A relativistic kinetic energy with a linear-plus-cubic potential in three dimensions

(a) A particle in three dimensions has H = √(p² + M²) + V with M = 0 and V = 4r³ + r/2 (ħ = c = 1). Enclose its lowest energy E₀ with angular momentum ℓ = 3.
(b) As in (a), with V = 4r³ + r.
(c) As in (a), with V = 4r³ + 9r.

Bounds are rounded outwards (lower ones down, upper ones up), and Kato's constant is rounded down. Gaps and percentages come from the rounded numbers as printed.

(a) Writing ψ = r³Yf(r), with Y a spherical harmonic, makes f a radial function in 9 dimensions, on which |p| acts as it does there. As e^(−t|p|) preserves positivity, Barta's |p| ≥ (|p|φ)/φ holds for φ > 0. On the Poisson kernel b(b² + r²)^(−5), and on its integral over b, |p| acts as −∂/∂b.

Kato's inequality has the constant 9π/8 > 7/2 here, so |p| ≥ (7/2)/r. With U = V + (7/2)/r,
  r(U − 67/10) = 4r⁴ + r²/2 − 67r/10 + 7/2 = 4(r² − 1/2)² + (9/2)(r − 67/90)² + 11/1800 ≥ 0
so E₀ ≥ 67/10 = 6.7.

φ = (4/9 + r²)^(−4) gives |p| ≥ (16/3)/(4/9 + r²). With U = V + (16/3)/(4/9 + r²),
  (9r² + 4)(U − 73/10) = 36r⁵ + 41r³/2 − 657r²/10 + 2r + 94/5 = r(r − 3/4)²(36r² + 54r + 325/4) + (129/5)(r − 17/20)² + 251r/1600 + 319/2000 ≥ 0
so E₀ ≥ 73/10 = 7.3.

φ = (25/36 + r²)^(−5) gives |p| ≥ (15/2 − 6r²/5)/(25/36 + r²). With U = V + (15/2 − 6r²/5)/(25/36 + r²),
  (36r² + 25)(U − 119/16) = 144r⁵ + 118r³ − 6219r²/20 + 25r/2 + 1345/16 = r(r − 3/4)²(144r² + 216r + 361) + (2181/20)(r − 7/8)² + 11r/40 + 731/1280 ≥ 0
so E₀ ≥ 119/16 > 7.43.

Upper bound. The state f = e^(−a²r²/2) has ⟨H⟩ = 128a/(35√π) + 512/(7√π·a³) + 64/(35√π·a). That is least near a = 2.83, and a = 3 gives E₀ ≤ 384/(35√π) + 512/(189√π) + 64/(105√π) = 13504/(945√π) < 8.07.

So 7.43 ≤ E₀ ≤ 8.07, a gap of 8.0% of the height above M + min V (8.02). Numerically (uncertified) E₀ ≈ 8.023. On the same scale the lower bounds 6.70, 7.30 and 7.43 miss it by 16%, 9.0% and 7.4%, and the upper by 0.59%.

(b) Kato's inequality has the constant 9π/8 > 7/2 here, so |p| ≥ (7/2)/r. With U = V + (7/2)/r,
  r(U − 106/15) = 4r⁴ + r² − 106r/15 + 7/2 = 4(r² − 1/2)² + 5(r − 53/75)² + 7/2250 ≥ 0
so E₀ ≥ 106/15 > 7.06.

φ = (4/9 + r²)^(−4) gives |p| ≥ (16/3)/(4/9 + r²). With U = V + (16/3)/(4/9 + r²),
  (9r² + 4)(U − 123/16) = 36r⁵ + 25r³ − 1107r²/16 + 4r + 69/4 = (r − 3/4)²(36r³ + 54r² + 343r/4 + 461/16) + (1/4)(r − 65/32)² + 47/4096 ≥ 0
so E₀ ≥ 123/16 > 7.68.

φ = (16/25 + r²)^(−5) gives |p| ≥ (36/5 − 5r²/4)/(16/25 + r²). With U = V + (36/5 − 5r²/4)/(16/25 + r²),
  (25r² + 16)(U − 39/5) = 100r⁵ + 89r³ − 905r²/4 + 16r + 276/5 = r(r − 3/4)²(100r² + 150r + 1031/4) + 76(r − 17/20)² + 69r/320 + 29/100 ≥ 0
so E₀ ≥ 39/5 = 7.8.

Upper bound. The state f = e^(−a²r²/2) has ⟨H⟩ = 128a/(35√π) + 512/(7√π·a³) + 128/(35√π·a). That is least near a = 2.87, and a = 3 gives E₀ ≤ 384/(35√π) + 512/(189√π) + 128/(105√π) = 2816/(189√π) < 8.41.

So 7.80 ≤ E₀ ≤ 8.41, a gap of 7.3% of the height above M + min V (8.39). Numerically (uncertified) E₀ ≈ 8.385. On the same scale the lower bounds 7.06, 7.68 and 7.80 miss it by 16%, 8.4% and 7.0%, and the upper by 0.30%.

(c) Kato's inequality has the constant 9π/8 > 7/2 here, so |p| ≥ (7/2)/r. With U = V + (7/2)/r,
  r(U − 299/25) = 4r⁴ + 9r² − 299r/25 + 7/2 = r(r − 1/2)²(4r + 4) + 12(r − 27/50)² + 1/1250 ≥ 0
so E₀ ≥ 299/25 = 11.96.

φ = (49/144 + r²)^(−4) gives |p| ≥ (14/3)/(49/144 + r²). With U = V + (14/3)/(49/144 + r²),
  (144r² + 49)(U − 257/20) = 576r⁵ + 1492r³ − 9252r²/5 + 441r + 847/20 = (r − 11/20)²(576r³ + 3168r²/5 + 50368r/25 + 13766/125) + 64(r − 3/8)² + 86r/125 + 907/25000 ≥ 0
so E₀ ≥ 257/20 = 12.85.

φ = (25/64 + r²)^(−5) gives |p| ≥ (45/8 − 8r²/5)/(25/64 + r²). With U = V + (45/8 − 8r²/5)/(25/64 + r²),
  (64r² + 25)(U − 324/25) = 256r⁵ + 676r³ − 23296r²/25 + 225r + 36 = (r − 3/5)²(256r³ + 1536r²/5 + 23812r/25 + 100) + 68r²/125 + 1317r/625 ≥ 0
so E₀ ≥ 324/25 = 12.96.

Upper bound. The state f = e^(−a²r²/2) has ⟨H⟩ = 128a/(35√π) + 512/(7√π·a³) + 1152/(35√π·a). That is least near a = 3.67, and a = 4 gives E₀ ≤ 512/(35√π) + 8/(7√π) + 288/(35√π) = 24/√π < 13.55.

So 12.96 ≤ E₀ ≤ 13.55, a gap of 4.4% of the height above M + min V (13.4). Numerically (uncertified) E₀ ≈ 13.442. On the same scale the lower bounds 11.96, 12.85 and 12.96 miss it by 11%, 4.4% and 3.6%, and the upper by 0.81%.